# Ruling out fractional charges with products of consecutive integers: H₇⁻ on a cubic lattice with spacing 0.80 Å

H₇⁻, on the sites (0,0,0), (0,1,0), (1,0,0), (1,1,0), (2,1,0), (3,1,0), (3,1,1) of a cubic lattice with spacing 0.80 Å. We keep all 8 electrons, in 7 atom-centred combinations of RHF/STO-6G orbitals. They are 1 = s(H1), 2 = s(H2), 3 = s(H3), 4 = s(H4), 5 = s(H5), 6 = s(H6), 7 = s(H7). Only h_pp and the Coulomb integrals (pp|qq) are kept, with the mean field of the other repulsion integrals included in h.

H = Σ h_pq E_pq + ½ Σ (pq|rs) (E_pq E_rs − δ_qr E_ps), where E_pq = a†_p↑ a_q↑ + a†_p↓ a_q↓. It is defined by these rounded integrals, in millihartree, with h_pq = h_qp and (pq|rs) = (qp|rs) = (rs|pq). Any others are zero.
h11 = −2417, h22 = −2462, h33 = −2750, h44 = −2889, h55 = −2832, h66 = −2351, h77 = −2250
(11|11) = 925, (11|22) = 504, (11|33) = 507, (11|44) = 392, (11|55) = 272, (11|66) = 192, (11|77) = 188, (22|22) = 930, (22|33) = 373, (22|44) = 542, (22|55) = 306, (22|66) = 202, (22|77) = 197, (33|33) = 936, (33|44) = 518, (33|55) = 434, (33|66) = 282, (33|77) = 263, (44|44) = 1042, (44|55) = 573, (44|66) = 306, (44|77) = 282, (55|55) = 998, (55|66) = 536, (55|77) = 417, (66|66) = 925, (66|77) = 492, (77|77) = 857

Proved bounds with decimals are rounded down, and the gaps between bounds come from the printed numbers. Means, estimates and other approximate numbers below are rounded one at a time, so a list of them can miss its exact total in the last digit, and one that shows as zero may just be small. The bounds and gains that are used to compare choices come from unrounded coefficients, so a proof with rounded ones can differ from them. Choices that are combined are tuned again together, so their gains do not simply add.

With no hopping, H depends only on the occupations n_p, which are 0, 1 or 2 and add up to 8:
H = Σ h_pp n_p + ½ Σ (pp|pp) n_p (n_p − 1) + Σ_{p<q} (pp|qq) n_p n_q.
Its lowest value E belongs to the best way of assigning whole electrons to the atoms' orbitals. Finding that is hard in general, and a lower bound that is to stay tight as a real molecule's bonds are pulled apart has to solve a problem of this type. The aim is to prove which assignment is best without listing them all.

## Letting the occupations be any real numbers

Eliminate n7 with the total, and complete the square in each of the others. The weights are all positive, and the constant that is left gives E ≥ −9885.6. All the squares vanish when every orbital has the same potential, as in electronegativity equalization, which happens at
n ≈ (1.18, 1.23, 1.22, 0.85, 0.94, 1.14, 1.44).

## A good assignment

Rounding these so as to keep their total gives the occupations 1111112, with the energy −9727. Now try moving one electron at a time.
From 1111112, the best moves change the energy by 117 for 7 → 1, 146 for 7 → 2, 117 for 7 → 3 and 138 for 7 → 6. None of them lowers it, so E ≤ −9727.

## Using that they are integers

Any sum q of occupations, with signs, is an integer, so (q − k)(q − k − 1) ≥ 0 for every integer k. Products of any two of the n_p and 2 − n_p are nonnegative too. We may subtract positive multiples of these from H, so long as its quadratic part stays positive, and complete the squares again. A product can help only if it is negative where the bound is now reached. And if the proof is to be exact, the product must be zero for the best assignment.

So in each round we use the unrounded occupations to evaluate (q − k)(q − k − 1) for every short sum q, with the k that makes it lowest, and every product of two of the n_p and 2 − n_p. Each table below has up to ten of the negative ones, picked to favour those that are short, strongly negative, and zero for our assignment. Rounding their tuned multiples can make the quadratic part negative, so we try five choices of safety margin and number of decimals, and keep the first whose bound rounds up to the highest integer.

## Round 1

With sums of up to four occupations, there are 560 products to choose from.

| product | its value there | gain, if it alone is added (computed) |
| --- | --- | --- |
| (n1 − 1)(n1 − 2) | −0.15 | 9 |
| (n2 − 1)(n2 − 2) | −0.18 | 15 |
| (n3 − 1)(n3 − 2) | −0.17 | 13 |
| (n6 − 1)(n6 − 2) | −0.12 | 5 |
| (n7 − 1)(n7 − 2) | −0.25 | 58 |
| n4 (n4 − 1) | −0.13 | 6 |
| (n1 + n2 − 2)(n1 + n2 − 3) | −0.24 | 44 |
| (n1 + n3 − 2)(n1 + n3 − 3) | −0.24 | 39 |
| (n2 + n3 − 2)(n2 + n3 − 3) | −0.25 | 28 |
| (n6 + n7 − 2)(n6 + n7 − 3) | −0.24 | 50 |

Each of these is zero for 1111112.

Tuning all the multiples together, and leaving out those that add little, subtract
132(n2 − 1)(n2 − 2) + 79(n6 − 1)(n6 − 2) + 194(n7 − 1)(n7 − 2) + 84(n1 + n2 − 2)(n1 + n2 − 3) + 190(n1 + n3 − 2)(n1 + n3 − 3) + 98(n6 + n7 − 2)(n6 + n7 − 3)
Completing the squares exactly then gives E ≥ −9732.6.

## Round 2

With the best multiples the quadratic part becomes flat in some directions, so the bound is now reached on a whole line or plane, and what matters is a product's mean over a distribution there. The distribution that the products so far can't rule out has means and variances of about
(0.99, 1.01, 1.05, 1.08, 0.88, 1.00, 1.99) and (0.01, 0.01, 0.01, 0.00, 0.00, 0.00, 0.01).

| product | its mean there | gain, if it alone is added (computed) |
| --- | --- | --- |
| (n4 − 1)(n4 − 2) | −0.07 | 2 |
| n5 (n5 − 1) | −0.11 | 5 |
| (n1 + n5 − 1)(n1 + n5 − 2) | −0.10 | 1 |
| (n3 + n4 − 2)(n3 + n4 − 3) | −0.11 | 5 |
| (n3 − n5)(n3 − n5 − 1) | −0.14 | 5 |
| (n4 − n5)(n4 − n5 − 1) | −0.16 | 4 |
| (n5 + n6 − 1)(n5 + n6 − 2) | −0.11 | 5 |
| (n5 + n7 − 2)(n5 + n7 − 3) | −0.11 | 6 |
| (n3 + n4 − n5 − 1)(n3 + n4 − n5 − 2) | −0.18 | 5 |
| (n4 + n6 − n5 − 1)(n4 + n6 − n5 − 2) | −0.16 | 4 |

Each of these is zero for 1111112.

Tuning all the multiples together, and leaving out those that add little, subtract in all
133(n2 − 1)(n2 − 2) + 63(n6 − 1)(n6 − 2) + 103(n7 − 1)(n7 − 2) + 70(n1 + n2 − 2)(n1 + n2 − 3) + 169(n1 + n3 − 2)(n1 + n3 − 3) + 149(n6 + n7 − 2)(n6 + n7 − 3) + 95(n5 + n7 − 2)(n5 + n7 − 3)
Completing the squares exactly then gives E ≥ −9727.1.

## Result

Every assignment has an integer energy, so the bound can be rounded up. That proves that E = −9727 exactly for this Hamiltonian, and that no assignment is better than 1111112. Letting the occupations be any real numbers made the first bound too low by about 159 millihartree.

# The same method for three N–H σ bonds and two lone pairs of ammonia oxide

Ammonia oxide (H₃NO, SMILES [NH3+][O-]). Its heavy atoms lie along y. Bond lengths in Å: N–H3, N–H4, N–H5 1.04. We keep 10 electrons in 8 atom-centred combinations of RHF/def2-SVP orbitals, and freeze the other 8. They are 1 = sp(N→H4), 2 = s(H4), 3 = sp(N→H3), 4 = s(H3), 5 = sp(N→H5), 6 = s(H5), 7 = px(O), 8 = pz(O). Only h_pp and the Coulomb integrals (pp|qq) are kept, with the mean field of the other repulsion integrals included in h.

H = Σ h_pq E_pq + ½ Σ (pq|rs) (E_pq E_rs − δ_qr E_ps), where E_pq = a†_p↑ a_q↑ + a†_p↓ a_q↓. It is defined by these rounded integrals, in millihartree, with h_pq = h_qp and (pq|rs) = (qp|rs) = (rs|pq). Any others are zero.
h11 = −5212, h22 = −3393, h33 = −5212, h44 = −3393, h55 = −5212, h66 = −3393, h77 = −4347, h88 = −4347
(11|11) = 936, (11|22) = 523, (11|33) = 751, (11|44) = 400, (11|55) = 751, (11|66) = 400, (11|77) = 343, (11|88) = 340, (22|22) = 789, (22|33) = 400, (22|44) = 277, (22|55) = 400, (22|66) = 277, (22|77) = 254, (22|88) = 248, (33|33) = 936, (33|44) = 523, (33|55) = 751, (33|66) = 400, (33|77) = 341, (33|88) = 342, (44|44) = 789, (44|55) = 400, (44|66) = 277, (44|77) = 250, (44|88) = 252, (55|55) = 936, (55|66) = 523, (55|77) = 341, (55|88) = 342, (66|66) = 789, (66|77) = 250, (66|88) = 252, (77|77) = 768, (77|88) = 692, (88|88) = 768

With no hopping, H depends only on the occupations n_p, which are 0, 1 or 2 and add up to 10:
H = Σ h_pp n_p + ½ Σ (pp|pp) n_p (n_p − 1) + Σ_{p<q} (pp|qq) n_p n_q.
Its lowest value E belongs to the best way of assigning whole electrons to the atoms' orbitals.

## Letting the occupations be any real numbers

Eliminate n8 with the total, and complete the square in each of the others. The weights are all positive, and the constant that is left gives E ≥ −25016.2. All the squares vanish when every orbital has the same potential, as in electronegativity equalization, which happens at
n ≈ (1.41, 0.69, 1.41, 0.69, 1.41, 0.69, 1.83, 1.87).

## A good assignment

Rounding these so as to keep their total gives the occupations 11111122, with the energy −24736. Now try moving one electron at a time.
From 11111122, the best moves change the energy by −96 for 2 → 1, −96 for 4 → 3, −96 for 6 → 5 and −12 for 7 → 1. Take 2 → 1.
From 20111122, the best moves change the energy by 96 for 1 → 2, 123 for 1 → 3, 84 for 7 → 2 and 90 for 8 → 2. None of them lowers it, so E ≤ −24832.

## Round 1

With sums of up to four occupations, there are 968 products to choose from.

| product | its value there | gain, if it alone is added (computed) |
| --- | --- | --- |
| (n1 − 1)(n1 − 2) | −0.24 | 18 |
| (n3 − 1)(n3 − 2) | −0.24 | 18 |
| (n5 − 1)(n5 − 2) | −0.24 | 18 |
| (n7 − 1)(n7 − 2) | −0.14 | 2 |
| n2 (n2 − 1) | −0.21 | 25 |
| n4 (n4 − 1) | −0.21 | 25 |
| n6 (n6 − 1) | −0.21 | 25 |
| (n2 + n7 − 2)(n2 + n7 − 3) | −0.25 | 14 |
| (n4 + n7 − 2)(n4 + n7 − 3) | −0.25 | 13 |
| (n6 + n7 − 2)(n6 + n7 − 3) | −0.25 | 13 |

Each of these is zero for 20111122.

Tuning all the multiples together, and leaving out those that add little, subtract
44.3(n1 − 1)(n1 − 2) + 44.2(n3 − 1)(n3 − 2) + 44.2(n5 − 1)(n5 − 2) + 177.4 n2 (n2 − 1) + 177.5 n4 (n4 − 1) + 177.5 n6 (n6 − 1)
Completing the squares exactly then gives E ≥ −24887.9.

## Round 2

With the best multiples the quadratic part becomes flat in some directions, so the bound is now reached on a whole line or plane, and what matters is a product's mean over a distribution there. The distribution that the products so far can't rule out has means and variances of about
(1.30, 0.85, 1.30, 0.85, 1.30, 0.85, 1.76, 1.80) and (0.21, 0.13, 0.21, 0.13, 0.21, 0.13, 0.00, 0.00).

| product | its mean there | gain, if it alone is added (computed) |
| --- | --- | --- |
| (n7 − 1)(n7 − 2) | −0.18 | 4 |
| (n8 − 1)(n8 − 2) | −0.16 | 3 |
| (n7 + n8 − 3)(n7 + n8 − 4) | −0.25 | 55 |
| (n1 + n2 − n7)(n1 + n2 − n7 − 1) | −0.23 | 5 |
| (n2 + n4 + n6 − 2)(n2 + n4 + n6 − 3) | −0.25 | 19 |
| (n2 + n4 − n5)(n2 + n4 − n5 − 1) | −0.23 | 7 |
| (n2 + n6 − n3)(n2 + n6 − n3 − 1) | −0.23 | 7 |
| (n3 + n4 − n7)(n3 + n4 − n7 − 1) | −0.23 | 5 |
| (n3 + n4 − n8)(n3 + n4 − n8 − 1) | −0.22 | 4 |
| (n5 + n6 − n7)(n5 + n6 − n7 − 1) | −0.23 | 5 |

Each of these is zero for 20111122.

Tuning all the multiples together, and leaving out those that add little, subtract in all
31(n1 − 1)(n1 − 2) + 31(n3 − 1)(n3 − 2) + 31(n5 − 1)(n5 − 2) + 194 n2 (n2 − 1) + 194 n4 (n4 − 1) + 194 n6 (n6 − 1) + 228(n7 + n8 − 3)(n7 + n8 − 4) + 17(n2 + n4 + n6 − 2)(n2 + n4 + n6 − 3)
Completing the squares exactly then gives E ≥ −24832.4.

## Result

Every assignment has an integer energy, so the bound can be rounded up. That proves that E = −24832 exactly for this Hamiltonian, and that no assignment is better than 20111122. Letting the occupations be any real numbers made the first bound too low by about 184 millihartree.

# The same method for 12 electrons in 10 orbitals of methyl nitrite

Methyl nitrite (CH₃NO₂, SMILES CON=O, with its heavy atoms numbered from the left). Bond lengths in Å: C–O2 1.42; N–O4 1.20; C–H5, C–H7 1.09. We keep 12 electrons in 10 atom-centred combinations of RHF/cc-pVDZ orbitals, and freeze the other 20. They are 1 = sp(C→O2), 2 = sp(O2→C), 3 = sp(N), 4 = sp(C→H5), 5 = s(H5), 6 = sp(C→H7), 7 = s(H7), 8 = p(N), 9 = p(O4), 10 = p(O2). Only h_pp and the Coulomb integrals (pp|qq) are kept, with the mean field of the other repulsion integrals included in h.

H = Σ h_pq E_pq + ½ Σ (pq|rs) (E_pq E_rs − δ_qr E_ps), where E_pq = a†_p↑ a_q↑ + a†_p↓ a_q↓. It is defined by these rounded integrals, in units of 5 millihartree, with h_pq = h_qp and (pq|rs) = (qp|rs) = (rs|pq). Any others are zero.
h1,1 = −948, h2,2 = −1129, h3,3 = −886, h4,4 = −895, h5,5 = −675, h6,6 = −895, h7,7 = −675, h8,8 = −892, h9,9 = −721, h10,10 = −1003
(1,1|1,1) = 146, (1,1|2,2) = 106, (1,1|3,3) = 44, (1,1|4,4) = 126, (1,1|5,5) = 74, (1,1|6,6) = 126, (1,1|7,7) = 74, (1,1|8,8) = 49, (1,1|9,9) = 43, (1,1|10,10) = 83, (2,2|2,2) = 214, (2,2|3,3) = 62, (2,2|4,4) = 78, (2,2|5,5) = 54, (2,2|6,6) = 78, (2,2|7,7) = 54, (2,2|8,8) = 68, (2,2|9,9) = 49, (2,2|10,10) = 159, (3,3|3,3) = 165, (3,3|4,4) = 38, (3,3|5,5) = 34, (3,3|6,6) = 38, (3,3|7,7) = 34, (3,3|8,8) = 136, (3,3|9,9) = 68, (3,3|10,10) = 66, (4,4|4,4) = 161, (4,4|5,5) = 100, (4,4|6,6) = 130, (4,4|7,7) = 75, (4,4|8,8) = 43, (4,4|9,9) = 41, (4,4|10,10) = 65, (5,5|5,5) = 161, (5,5|6,6) = 75, (5,5|7,7) = 53, (5,5|8,8) = 38, (5,5|9,9) = 40, (5,5|10,10) = 48, (6,6|6,6) = 161, (6,6|7,7) = 100, (6,6|8,8) = 43, (6,6|9,9) = 41, (6,6|10,10) = 65, (7,7|7,7) = 161, (7,7|8,8) = 38, (7,7|9,9) = 40, (7,7|10,10) = 48, (8,8|8,8) = 152, (8,8|9,9) = 79, (8,8|10,10) = 72, (9,9|9,9) = 161, (9,9|10,10) = 48, (10,10|10,10) = 161

With no hopping, H depends only on the occupations n_p, which are 0, 1 or 2 and add up to 12:
H = Σ h_pp n_p + ½ Σ (pp|pp) n_p (n_p − 1) + Σ_{p<q} (pp|qq) n_p n_q.
Its lowest value E belongs to the best way of assigning whole electrons to the atoms' orbitals.

## Letting the occupations be any real numbers

Eliminate n10 with the total, and complete the square in each of the others. The weights are all positive, and the constant that is left gives E ≥ −6067.90. All the squares vanish when every orbital has the same potential, as in electronegativity equalization, which happens at
n ≈ (0.52, 2.08, 2.31, 1.18, 0.72, 1.18, 0.72, 0.71, 1.41, 1.18).

## A good assignment

Rounding these so as to keep their total gives the occupations 1221111111, with the energy −6042. Now try moving one electron at a time.
From 1221111111, the best moves change the energy by 25 for 1 → 4, 25 for 1 → 6, 27 for 1 → 10 and 23 for 2 → 10. None of them lowers it, so E ≤ −6042.

## Round 1

With sums of up to four occupations, there are 2450 products to choose from.

| product | its value there | gain, if it alone is added (computed) |
| --- | --- | --- |
| (n10 − 1)(n10 − 2) | −0.15 | 0.6 |
| (n3 − 2)(n3 − 3) | −0.21 | 2.1 |
| (n6 − 1)(n6 − 2) | −0.15 | 0.5 |
| (n9 − 1)(n9 − 2) | −0.24 | 10.2 |
| n1 (n1 − 1) | −0.25 | 3.2 |
| n2 (2 − n3) | −0.65 | 2.1 |
| n3 (2 − n3) | −0.72 | 2.1 |
| n5 (n5 − 1) | −0.20 | 4.0 |
| n7 (n7 − 1) | −0.20 | 4.0 |
| n8 (n8 − 1) | −0.21 | 1.4 |

Each of these is zero for 1221111111.

Tuning all the multiples together, and leaving out those that add little, subtract
7(n10 − 1)(n10 − 2) + 13(n3 − 2)(n3 − 3) + 42(n9 − 1)(n9 − 2) + 12 n1 (n1 − 1) + 24 n5 (n5 − 1) + 24 n7 (n7 − 1)
Completing the squares exactly then gives E ≥ −6047.38.

## Round 2

With the best multiples, the squares now vanish at n ≈ (1.00, 2.10, 2.00, 0.87, 1.00, 0.87, 1.00, 1.16, 1.00, 1.00).

| product | its value there | gain, if it alone is added (computed) |
| --- | --- | --- |
| (n2 − 2)(n2 − 3) | −0.09 | 0.7 |
| (n8 − 1)(n8 − 2) | −0.14 | 0.7 |
| n4 (n4 − 1) | −0.11 | 0.4 |
| n6 (n6 − 1) | −0.11 | 0.4 |
| (n2 + n8 − 3)(n2 + n8 − 4) | −0.19 | 0.9 |
| (n2 − n4 − 1)(n2 − n4 − 2) | −0.18 | 0.9 |
| (n2 − n6 − 1)(n2 − n6 − 2) | −0.18 | 0.9 |
| (n4 + n6 − 1)(n4 + n6 − 2) | −0.19 | 0.4 |
| (n4 − n8 + 1)(n4 − n8) | −0.21 | 0.6 |
| (n6 − n8 + 1)(n6 − n8) | −0.21 | 0.6 |

Each of these is zero for 1221111111.

Tuning all the multiples together, and leaving out those that add little, subtract in all
11(n10 − 1)(n10 − 2) + 16(n3 − 2)(n3 − 3) + 43(n9 − 1)(n9 − 2) + 12 n1 (n1 − 1) + 26 n5 (n5 − 1) + 26 n7 (n7 − 1) + 4(n8 − 1)(n8 − 2) + 5(n2 − n4 − 1)(n2 − n4 − 2) + 5(n2 − n6 − 1)(n2 − n6 − 2)
Completing the squares exactly then gives E ≥ −6045.67.

## Round 3

With the best multiples the quadratic part becomes flat in some directions, so the bound is now reached on a whole line or plane, and what matters is a product's mean over a distribution there. The distribution that the products so far can't rule out has means and variances of about
(0.90, 2.03, 2.05, 0.94, 0.99, 0.94, 0.99, 1.09, 1.01, 1.06) and (0.09, 0.02, 0.05, 0.03, 0.01, 0.03, 0.01, 0.08, 0.01, 0.05).

| product | its mean there | gain, if it alone is added (computed) |
| --- | --- | --- |
| (n1 + n4 − 1)(n1 + n4 − 2) | −0.12 | 0.3 |
| (n1 + n6 − 1)(n1 + n6 − 2) | −0.12 | 0.3 |
| (n1 − n8 + 1)(n1 − n8) | −0.15 | 0.1 |
| (n3 + n8 − 3)(n3 + n8 − 4) | −0.11 | 1.0 |
| (n8 + n10 − 2)(n8 + n10 − 3) | −0.12 | 0.1 |
| (n1 + n4 + n6 − 2)(n1 + n4 + n6 − 3) | −0.17 | 1.9 |
| (n1 + n4 − n2 + 1)(n1 + n4 − n2) | −0.16 | 0.2 |
| (n1 + n4 − n8)(n1 + n4 − n8 − 1) | −0.16 | 0.2 |
| (n1 + n6 − n2 + 1)(n1 + n6 − n2) | −0.16 | 0.2 |
| (n1 + n6 − n8)(n1 + n6 − n8 − 1) | −0.16 | 0.2 |

Each of these is zero for 1221111111.

Tuning all the multiples together, and leaving out those that add little, subtract in all
9(n10 − 1)(n10 − 2) + 14(n3 − 2)(n3 − 3) + 49(n9 − 1)(n9 − 2) + 6 n1 (n1 − 1) + 31 n5 (n5 − 1) + 31 n7 (n7 − 1) + 5(n2 − n4 − 1)(n2 − n4 − 2) + 5(n1 + n6 − 1)(n1 + n6 − 2) + 15(n3 + n8 − 3)(n3 + n8 − 4) + 3(n8 + n10 − 2)(n8 + n10 − 3) + 14(n1 + n4 + n6 − 2)(n1 + n4 + n6 − 3)
Completing the squares exactly then gives E ≥ −6042.64.

## Result

Every assignment has an integer energy, so the bound can be rounded up. That proves that E = −6042 exactly for this Hamiltonian, and that no assignment is better than 1221111111. Letting the occupations be any real numbers made the first bound too low by about 130 millihartree.

# The same method for 12 electrons in 10 orbitals of the anion C=N[CH2-]

The anion C₂H₄N⁻ (SMILES C=N[CH2-], with its heavy atoms numbered from the left). Bond lengths in Å: C1–N, N–C3 1.30; C1–H4, C3–H6 1.10; C1–H5 1.09. We keep 12 electrons in 10 atom-centred combinations of RHF/cc-pVDZ orbitals, and freeze the other 12. They are 1 = sp(C1→H5), 2 = s(H5), 3 = sp(C1→H4), 4 = s(H4), 5 = sp(C3→H6), 6 = s(H6), 7 = sp(N), 8 = p(C1), 9 = p(N), 10 = p(C3). Only h_pp and the Coulomb integrals (pp|qq) are kept, with the mean field of the other repulsion integrals included in h.

H = Σ h_pq E_pq + ½ Σ (pq|rs) (E_pq E_rs − δ_qr E_ps), where E_pq = a†_p↑ a_q↑ + a†_p↓ a_q↓. It is defined by these rounded integrals, in millihartree, with h_pq = h_qp and (pq|rs) = (qp|rs) = (rs|pq). Any others are zero.
h1,1 = −4240, h2,2 = −3046, h3,3 = −4270, h4,4 = −3139, h5,5 = −3603, h6,6 = −2829, h7,7 = −4168, h8,8 = −3923, h9,9 = −4224, h10,10 = −3323
(1,1|1,1) = 819, (1,1|2,2) = 499, (1,1|3,3) = 643, (1,1|4,4) = 366, (1,1|5,5) = 202, (1,1|6,6) = 175, (1,1|7,7) = 317, (1,1|8,8) = 581, (1,1|9,9) = 333, (1,1|10,10) = 200, (2,2|2,2) = 785, (2,2|3,3) = 368, (2,2|4,4) = 252, (2,2|5,5) = 152, (2,2|6,6) = 134, (2,2|7,7) = 240, (2,2|8,8) = 367, (2,2|9,9) = 238, (2,2|10,10) = 154, (3,3|3,3) = 815, (3,3|4,4) = 493, (3,3|5,5) = 221, (3,3|6,6) = 196, (3,3|7,7) = 303, (3,3|8,8) = 578, (3,3|9,9) = 331, (3,3|10,10) = 213, (4,4|4,4) = 778, (4,4|5,5) = 196, (4,4|6,6) = 198, (4,4|7,7) = 211, (4,4|8,8) = 362, (4,4|9,9) = 230, (4,4|10,10) = 184, (5,5|5,5) = 814, (5,5|6,6) = 493, (5,5|7,7) = 305, (5,5|8,8) = 213, (5,5|9,9) = 331, (5,5|10,10) = 578, (6,6|6,6) = 776, (6,6|7,7) = 212, (6,6|8,8) = 184, (6,6|9,9) = 230, (6,6|10,10) = 363, (7,7|7,7) = 776, (7,7|8,8) = 311, (7,7|9,9) = 655, (7,7|10,10) = 312, (8,8|8,8) = 554, (8,8|9,9) = 342, (8,8|10,10) = 211, (9,9|9,9) = 750, (9,9|10,10) = 342, (10,10|10,10) = 554

With no hopping, H depends only on the occupations n_p, which are 0, 1 or 2 and add up to 12:
H = Σ h_pp n_p + ½ Σ (pp|pp) n_p (n_p − 1) + Σ_{p<q} (pp|qq) n_p n_q.
Its lowest value E belongs to the best way of assigning whole electrons to the atoms' orbitals.

## Letting the occupations be any real numbers

Eliminate n10 with the total, and complete the square in each of the others. The weights are all positive, and the constant that is left gives E ≥ −23268.2. All the squares vanish when every orbital has the same potential, as in electronegativity equalization, which happens at
n ≈ (1.05, 0.91, 1.08, 0.95, 1.08, 0.95, 2.07, 1.47, 1.00, 1.45).

## A good assignment

Rounding these so as to keep their total gives the occupations 1111112211, with the energy −23181. Now try moving one electron at a time.
From 1111112211, the best moves change the energy by 115 for 7 → 9, 103 for 8 → 3, 9 for 8 → 10 and 85 for 10 → 5. None of them lowers it, so E ≤ −23181.

## Round 1

With sums of up to four occupations, there are 2450 products to choose from.

| product | its value there | gain, if it alone is added (computed) |
| --- | --- | --- |
| (n10 − 1)(n10 − 2) | −0.25 | 13 |
| (n8 − 1)(n8 − 2) | −0.25 | 9 |
| (n1 + n10 − 2)(n1 + n10 − 3) | −0.25 | 9 |
| (n1 + n8 − 2)(n1 + n8 − 3) | −0.25 | 13 |
| (n3 + n10 − 2)(n3 + n10 − 3) | −0.25 | 8 |
| (n5 + n10 − 2)(n5 + n10 − 3) | −0.25 | 36 |
| (n5 + n8 − 2)(n5 + n8 − 3) | −0.25 | 6 |
| (n7 + n10 − 3)(n7 + n10 − 4) | −0.25 | 10 |
| (n7 + n8 − 3)(n7 + n8 − 4) | −0.25 | 6 |
| (n8 + n9 − 2)(n8 + n9 − 3) | −0.25 | 8 |

Each of these is zero for 1111112211.

Tuning all the multiples together, and leaving out those that add little, subtract
51(n1 + n8 − 2)(n1 + n8 − 3) + 145(n5 + n10 − 2)(n5 + n10 − 3)
Completing the squares exactly then gives E ≥ −23220.2.

## Round 2

With the best multiples, the squares now vanish at n ≈ (1.00, 0.97, 1.38, 0.92, 1.13, 0.76, 2.04, 1.00, 0.94, 1.87).

| product | its value there | gain, if it alone is added (computed) |
| --- | --- | --- |
| (n10 − 1)(n10 − 2) | −0.11 | 2 |
| (n3 − 1)(n3 − 2) | −0.23 | 1 |
| (n5 − 1)(n5 − 2) | −0.11 | 2 |
| n6 (n6 − 1) | −0.18 | 2 |
| (n1 + n3 − 2)(n1 + n3 − 3) | −0.23 | 1 |
| (n2 + n3 − 2)(n2 + n3 − 3) | −0.23 | 0 |
| (n3 + n5 − 2)(n3 + n5 − 3) | −0.25 | 1 |
| (n3 + n7 − 3)(n3 + n7 − 4) | −0.24 | 1 |
| (n3 + n8 − 2)(n3 + n8 − 3) | −0.24 | 7 |
| (n6 + n10 − 2)(n6 + n10 − 3) | −0.23 | 5 |

Each of these is zero for 1111112211.

Tuning all the multiples together, and leaving out those that add little, subtract in all
38(n1 + n8 − 2)(n1 + n8 − 3) + 146(n5 + n10 − 2)(n5 + n10 − 3) + 31(n3 + n8 − 2)(n3 + n8 − 3) + 19(n6 + n10 − 2)(n6 + n10 − 3)
Completing the squares exactly then gives E ≥ −23210.6.

## Round 3

With the best multiples the quadratic part becomes flat in some directions, so the bound is now reached on a whole line or plane, and what matters is a product's mean over a distribution there. The distribution that the products so far can't rule out has means and variances of about
(0.93, 0.87, 0.95, 0.93, 1.14, 1.01, 2.09, 1.96, 1.02, 1.10) and (0.01, 0.00, 0.01, 0.00, 0.00, 0.02, 0.00, 0.17, 0.00, 0.21).

| product | its mean there | gain, if it alone is added (computed) |
| --- | --- | --- |
| (n5 − 1)(n5 − 2) | −0.12 | 2 |
| (n7 − 2)(n7 − 3) | −0.08 | 1 |
| n2 (n2 − 1) | −0.11 | 3 |
| (n1 + n2 − 1)(n1 + n2 − 2) | −0.15 | 1 |
| (n2 + n4 − 1)(n2 + n4 − 2) | −0.16 | 3 |
| (n2 − n5 + 1)(n2 − n5) | −0.20 | 3 |
| (n2 − n7 + 2)(n2 − n7 + 1) | −0.17 | 2 |
| (n4 − n5 + 1)(n4 − n5) | −0.17 | 2 |
| (n5 + n7 − 3)(n5 + n7 − 4) | −0.17 | 2 |
| (n2 + n4 − n5)(n2 + n4 − n5 − 1) | −0.22 | 4 |

Each of these is zero for 1111112211.

Tuning all the multiples together, and leaving out those that add little, subtract in all
38(n1 + n8 − 2)(n1 + n8 − 3) + 141.4(n5 + n10 − 2)(n5 + n10 − 3) + 35.2(n3 + n8 − 2)(n3 + n8 − 3) + 22.5(n6 + n10 − 2)(n6 + n10 − 3) + 32.3(n2 + n4 − 1)(n2 + n4 − 2)
Completing the squares exactly then gives E ≥ −23206.9.

## Round 4

With the best multiples the quadratic part becomes flat in some directions, so the bound is now reached on a whole line or plane, and what matters is a product's mean over a distribution there. The distribution that the products so far can't rule out has means and variances of about
(1.00, 0.98, 1.08, 1.02, 1.15, 0.95, 2.06, 1.45, 1.04, 1.28) and (0.03, 0.00, 0.03, 0.00, 0.00, 0.02, 0.00, 0.45, 0.00, 0.31).

| product | its mean there | gain, if it alone is added (computed) |
| --- | --- | --- |
| (n5 − 1)(n5 − 2) | −0.12 | 1 |
| (n3 + n5 − 2)(n3 + n5 − 3) | −0.17 | 1 |
| (n4 + n5 − 2)(n4 + n5 − 3) | −0.14 | 1 |
| (n5 + n7 − 3)(n5 + n7 − 4) | −0.16 | 1 |
| (n5 + n9 − 2)(n5 + n9 − 3) | −0.14 | 1 |
| (n5 − n6)(n5 − n6 − 1) | −0.16 | 1 |
| (n8 + n10 − 2)(n8 + n10 − 3) | −0.19 | 1 |
| (n2 + n8 + n10 − 3)(n2 + n8 + n10 − 4) | −0.20 | 1 |
| (n3 + n5 + n7 − 4)(n3 + n5 + n7 − 5) | −0.20 | 2 |
| (n5 − n8 − n10 + 2)(n5 − n8 − n10 + 1) | −0.24 | 1 |

Each of these is zero for 1111112211.

Tuning all the multiples together, and leaving out those that add little, subtract in all
35(n1 + n8 − 2)(n1 + n8 − 3) + 140(n5 + n10 − 2)(n5 + n10 − 3) + 38(n3 + n8 − 2)(n3 + n8 − 3) + 23(n6 + n10 − 2)(n6 + n10 − 3) + 40(n2 + n4 − 1)(n2 + n4 − 2) + 12(n3 + n5 + n7 − 4)(n3 + n5 + n7 − 5)
Completing the squares exactly then gives E ≥ −23205.6.

Before leaving any out or rounding, this round's tuning reached about −23204.1 (computed, not proved). We allow at most four rounds, so we stop here.

## Result

Every assignment has an integer energy, so the bound can be rounded up. That proves that −23205 ≤ E ≤ −23181 for this Hamiltonian, which leaves open whether 1111112211 is the best assignment.